A sum of squares for a periodic Anderson model on an infinite chain of linked triangles

The operator cᵢσ removes an electron of spin σ, with nᵢσ = c†ᵢσcᵢσ and nᵢ = nᵢ↑ + nᵢ↓. Summing over both spins, over sites 1, 2 and 3 and over the bonds 1–2, 1–3, 2–3, 3–4, h = −Σ t(c†ᵢσcⱼσ + h.c.) + Σ U nᵢ↑nᵢ↓ + Σ ε nᵢ. The number of particles is free. H is the sum of h over all shifts of the site numbers by multiples of 3. Enclose the ground-state energy per cell, e₀, for
  (a) t = 3 on 1–3 and 1 elsewhere; U = 2 on site 1 and 0 elsewhere; ε = −3 on site 1 and 0 elsewhere
  (b) t = 1; U = 4 on site 1 and 0 elsewhere; ε = −1 on site 1 and 0 elsewhere

Bounds are rounded outwards (lower ones down, upper ones up). Percentages come from the rounded numbers as printed.

(a) The aim is to write the energy as a constant plus squares A†A, whose means cannot be negative. H is unchanged by complex conjugation, ↑ ↔ ↓ and shifts. Average the ground state over the group that these generate, and write ≃ between operators that then have equal means. Then h ≃ −6n₁↑ − 4c†₁↑c₂↑ − 12c†₁↑c₃↑ − 4c†₂↑c₃↑ − 4c†₃↑c₄↑ + 2n₁↑n₁↓. Take
  A₁ = 6c₁↑ + 2c₂↑ − 11c₃↑ + 6c₄↑
    A₁†A₁ = 36n₁↑ + 4n₂↑ + 121n₃↑ + 36n₄↑ + (12c†₁↑c₂↑ − 66c†₁↑c₃↑ + 36c†₁↑c₄↑ − 22c†₂↑c₃↑ + 12c†₂↑c₄↑ − 66c†₃↑c₄↑ + h.c.) ≃ 72n₁↑ + 4n₂↑ + 121n₃↑ + 24c†₁↑c₂↑ − 132c†₁↑c₃↑ + 72c†₁↑c₄↑ − 44c†₂↑c₃↑ + 24c†₂↑c₄↑ − 132c†₃↑c₄↑
  A₂ = 5c†₁↑ + 2c†₂↑ + 4c†₃↑ + c†₄↑
    A₂†A₂ = 46 − 25n₁↑ − 4n₂↑ − 16n₃↑ − n₄↑ − (10c†₁↑c₂↑ + 20c†₁↑c₃↑ + 5c†₁↑c₄↑ + 8c†₂↑c₃↑ + 2c†₂↑c₄↑ + 4c†₃↑c₄↑ + h.c.) ≃ 46 − 26n₁↑ − 4n₂↑ − 16n₃↑ − 20c†₁↑c₂↑ − 40c†₁↑c₃↑ − 10c†₁↑c₄↑ − 16c†₂↑c₃↑ − 4c†₂↑c₄↑ − 8c†₃↑c₄↑
  A₃ = 11c†₁↑ + 3c†₂↑ + 6c†₃↑ − 3n₁↓c†₁↑
    A₃†A₃ = 166 − 121n₁↑ − 57n₁↓ − 9n₂↑ − 36n₃↑ + 57n₁↑n₁↓ − (33c†₁↑c₂↑ + 66c†₁↑c₃↑ + 18c†₂↑c₃↑ − 9n₁↓c†₁↑c₂↑ − 18n₁↓c†₁↑c₃↑ + h.c.) ≃ 166 − 178n₁↑ − 9n₂↑ − 36n₃↑ − 66c†₁↑c₂↑ − 132c†₁↑c₃↑ − 36c†₂↑c₃↑ + 57n₁↑n₁↓ + 18n₁↑c†₁↓c₂↓ + 36n₁↑c†₁↓c₃↓
  A₄ = 5n₂↑ + 3c†₁↑c₂↑ − c†₂↑c₁↑ − 3n₁↑n₁↓
    A₄†A₄ = n₁↑ + 34n₂↑ + 9n₁↑n₁↓ − 10n₁↑n₂↑ − 30n₁↑n₁↓n₂↑ − (5c†₁↑c₂↑ + 9n₁↓c†₁↑c₂↑ + h.c.) ≃ n₁↑ + 34n₂↑ − 10c†₁↑c₂↑ + 9n₁↑n₁↓ − 10n₁↑n₂↑ − 18n₁↑c†₁↓c₂↓ − 30n₁↑n₁↓n₂↑
  A₅ = 1 − 3c†₁↓c₃↓ + 2n₁↑n₁↓
    A₅†A₅ = 1 + 9n₃↓ + 8n₁↑n₁↓ − 9n₁↓n₃↓ − (3c†₁↓c₃↓ + 6n₁↑c†₁↓c₃↓ + h.c.) ≃ 1 + 9n₃↑ − 6c†₁↑c₃↑ + 8n₁↑n₁↓ − 9n₁↑n₃↑ − 12n₁↑c†₁↓c₃↓
Let W = A₁†A₁ + 7A₂†A₂ + A₃†A₃ + A₄†A₄ + 3A₅†A₅, and compare it with the energy term by term:
operator | coefficient in W | in 48h
c†₁↑c₂↑ | 24 + 7·(−20) − 66 − 10 = −192 | −192
c†₁↑c₃↑ | −132 + 7·(−40) − 132 + 3·(−6) = −562 | −576
c†₂↑c₃↑ | −44 + 7·(−16) − 36 = −192 | −192
c†₃↑c₄↑ | −132 + 7·(−8) = −188 | −192
n₁↑n₁↓ | 57 + 9 + 3·8 = 90 | 96
n₁↑ | 72 + 7·(−26) − 178 + 1 = −287 | −288
c†₁↑c₄↑ | 72 + 7·(−10) = 2 | 0
n₂↑ | 4 + 7·(−4) − 9 + 34 = 1 | 0
c†₂↑c₄↑ | 24 + 7·(−4) = −4 | 0
n₃↑ | 121 + 7·(−16) − 36 + 3·9 = 0 | 0
n₁↑c†₁↓c₂↓ | 18 − 18 = 0 | 0
n₁↑c†₁↓c₃↓ | 36 + 3·(−12) = 0 | 0
n₁↑n₁↓n₂↑ | −30 | 0
n₁↑n₂↑ | −10 | 0
n₁↑n₃↑ | 3·(−9) = −27 | 0
1 | 7·46 + 166 + 3 = 491 | 0
So 48h ≃ W − 491 − n₁↑ − n₂↑ − 14c†₁↑c₃↑ − 2c†₁↑c₄↑ + 4c†₂↑c₄↑ − 4c†₃↑c₄↑ + 6n₁↑n₁↓ + 10n₁↑n₂↑ + 27n₁↑n₃↑ + 30n₁↑n₁↓n₂↑. As ⟨W⟩ ≥ 0 and products of n's have means in [0, 1] and the other terms in [−½, ½], e₀ ≥ (−491 − 1 − 1 − 7 − 1 − 2 − 2)/48 = −505/48 ≥ −10.5209.

For an upper bound, take the state (unnormalized; a ket lists its sites' occupations 0, ↑, ↓ or 2, and its own creation operators stand in the order of those sites, ↑ before ↓), repeated every three sites:
  7|200⟩ + 3|↑↓0⟩ + 6|↑0↓⟩ − 3|↓↑0⟩ − 6|↓0↑⟩ + |020⟩ + 2|0↑↓⟩ − 2|0↓↑⟩ + 4|002⟩ on sites 1, 2 and 3, with ⟨c†₁↑c₂↑⟩ = ⟨c†₁↓c₂↓⟩ = 9/41, ⟨c†₁↑c₃↑⟩ = ⟨c†₁↓c₃↓⟩ = 18/41, ⟨c†₂↑c₃↑⟩ = ⟨c†₂↓c₃↓⟩ = 7/41, ⟨n₁↑n₁↓⟩ = 49/164, ⟨n₁↑⟩ = ⟨n₁↓⟩ = 47/82
The blocks are created one after another. Between two of them, hopping has mean 0, and densities are independent. This gives −4·(9/41) − 12·(18/41) − 4·(7/41) = −280/41 from the hopping, 2·(49/164) = 49/82 from the interaction and −6·(47/82) = −141/41 from the site terms. So ⟨h⟩ = −793/82 ≤ −9.6707.

Hence −10.5209 ≤ e₀ ≤ −9.6707, a gap of 12% of the energy that the trial state gains by hopping (6.829). A ring of 6 sites gives −9.730 (uncertified).

(b) Average as before. Then h ≃ −2n₁↑ − 4c†₁↑c₂↑ − 4c†₁↑c₃↑ − 4c†₂↑c₃↑ − 4c†₃↑c₄↑ + 4n₁↑n₁↓. Take
  A₁ = 5c₃↑ − 7c₄↑ + 3c₅↑ + 3c₆↑ − 5n₄↓c₄↑
    A₁†A₁ = 25n₃↑ + 49n₄↑ + 9n₅↑ + 9n₆↑ + 95n₄↑n₄↓ − (35c†₃↑c₄↑ − 15c†₃↑c₅↑ − 15c†₃↑c₆↑ + 21c†₄↑c₅↑ + 21c†₄↑c₆↑ − 9c†₅↑c₆↑ + 25n₄↓c†₃↑c₄↑ + 15n₄↓c†₄↑c₅↑ + 15n₄↓c†₄↑c₆↑ + h.c.) ≃ 49n₁↑ + 9n₂↑ + 34n₃↑ − 42c†₁↑c₂↑ − 42c†₁↑c₃↑ + 18c†₂↑c₃↑ − 70c†₃↑c₄↑ + 30c†₃↑c₅↑ + 30c†₃↑c₆↑ + 95n₁↑n₁↓ − 30n₁↑c†₁↓c₂↓ − 30n₁↑c†₁↓c₃↓ − 50n₄↑c†₃↓c₄↓
  A₂ = 5c†₃↑ + 7c†₄↑ + 3c†₅↑ + 3c†₆↑ − 5n₄↓c†₄↑
    A₂†A₂ = 92 − 25n₃↑ − 49n₄↑ − 45n₄↓ − 9n₅↑ − 9n₆↑ + 45n₄↑n₄↓ − (35c†₃↑c₄↑ + 15c†₃↑c₅↑ + 15c†₃↑c₆↑ + 21c†₄↑c₅↑ + 21c†₄↑c₆↑ + 9c†₅↑c₆↑ − 25n₄↓c†₃↑c₄↑ − 15n₄↓c†₄↑c₅↑ − 15n₄↓c†₄↑c₆↑ + h.c.) ≃ 92 − 94n₁↑ − 9n₂↑ − 34n₃↑ − 42c†₁↑c₂↑ − 42c†₁↑c₃↑ − 18c†₂↑c₃↑ − 70c†₃↑c₄↑ − 30c†₃↑c₅↑ − 30c†₃↑c₆↑ + 45n₁↑n₁↓ + 30n₁↑c†₁↓c₂↓ + 30n₁↑c†₁↓c₃↓ + 50n₄↑c†₃↓c₄↓
  A₃ = 5c†₁↑ + 6c†₂↑ + 6c†₃↑
    A₃†A₃ = 97 − 25n₁↑ − 36n₂↑ − 36n₃↑ − (30c†₁↑c₂↑ + 30c†₁↑c₃↑ + 36c†₂↑c₃↑ + h.c.) ≃ 97 − 25n₁↑ − 36n₂↑ − 36n₃↑ − 60c†₁↑c₂↑ − 60c†₁↑c₃↑ − 72c†₂↑c₃↑
  A₄ = n₃↑ − c†₃↑c₂↑ (a G condition, as squares of one-body operators are called)
    A₄†A₄ = n₂↑ + n₃↑ − n₂↑n₃↑ − (c†₂↑c₃↑ + h.c.) ≃ n₂↑ + n₃↑ − 2c†₂↑c₃↑ − n₂↑n₃↑
Let W = A₁†A₁ + A₂†A₂ + A₃†A₃ + 36A₄†A₄:
operator | in W | in 36h
c†₁↑c₂↑ | −42 − 42 − 60 = −144 | −144
c†₁↑c₃↑ | −42 − 42 − 60 = −144 | −144
c†₂↑c₃↑ | 18 − 18 − 72 + 36·(−2) = −144 | −144
c†₃↑c₄↑ | −70 − 70 = −140 | −144
n₁↑n₁↓ | 95 + 45 = 140 | 144
n₁↑ | 49 − 94 − 25 = −70 | −72
n₃↑ | 34 − 34 − 36 + 36 = 0 | 0
c†₃↑c₅↑ | 30 − 30 = 0 | 0
c†₃↑c₆↑ | 30 − 30 = 0 | 0
n₄↑c†₃↓c₄↓ | −50 + 50 = 0 | 0
n₂↑ | 9 − 9 − 36 + 36 = 0 | 0
n₁↑c†₁↓c₂↓ | −30 + 30 = 0 | 0
n₁↑c†₁↓c₃↓ | −30 + 30 = 0 | 0
n₂↑n₃↑ | 36·(−1) = −36 | 0
1 | 92 + 97 = 189 | 0
So 36h ≃ W − 189 − 2n₁↑ − 4c†₃↑c₄↑ + 4n₁↑n₁↓ + 36n₂↑n₃↑. Thus e₀ ≥ (−189 − 2 − 2)/36 = −193/36 ≥ −5.3612.

For an upper bound, take the state, repeated every three sites:
  3|200⟩ + 5|↑↓0⟩ + 5|↑0↓⟩ − 5|↓↑0⟩ − 5|↓0↑⟩ + 4|020⟩ + 4|0↑↓⟩ − 4|0↓↑⟩ + 4|002⟩ on sites 1, 2 and 3, with ⟨c†₁↑c₂↑⟩ = ⟨c†₁↓c₂↓⟩ = ⟨c†₁↑c₃↑⟩ = ⟨c†₁↓c₃↓⟩ = 55/173, ⟨c†₂↑c₃↑⟩ = ⟨c†₂↓c₃↓⟩ = 57/173, ⟨n₁↑n₁↓⟩ = 9/173, ⟨n₁↑⟩ = ⟨n₁↓⟩ = 59/173
This gives −8·(55/173) − 4·(57/173) = −668/173 from the hopping, 4·(9/173) = 36/173 from the interaction and −2·(59/173) = −118/173 from the site terms. So ⟨h⟩ = −750/173 ≤ −4.3352.

Hence −5.3612 ≤ e₀ ≤ −4.3352, a gap of 27% of the energy that the trial state gains by hopping (3.861). A ring of 6 sites gives −4.508.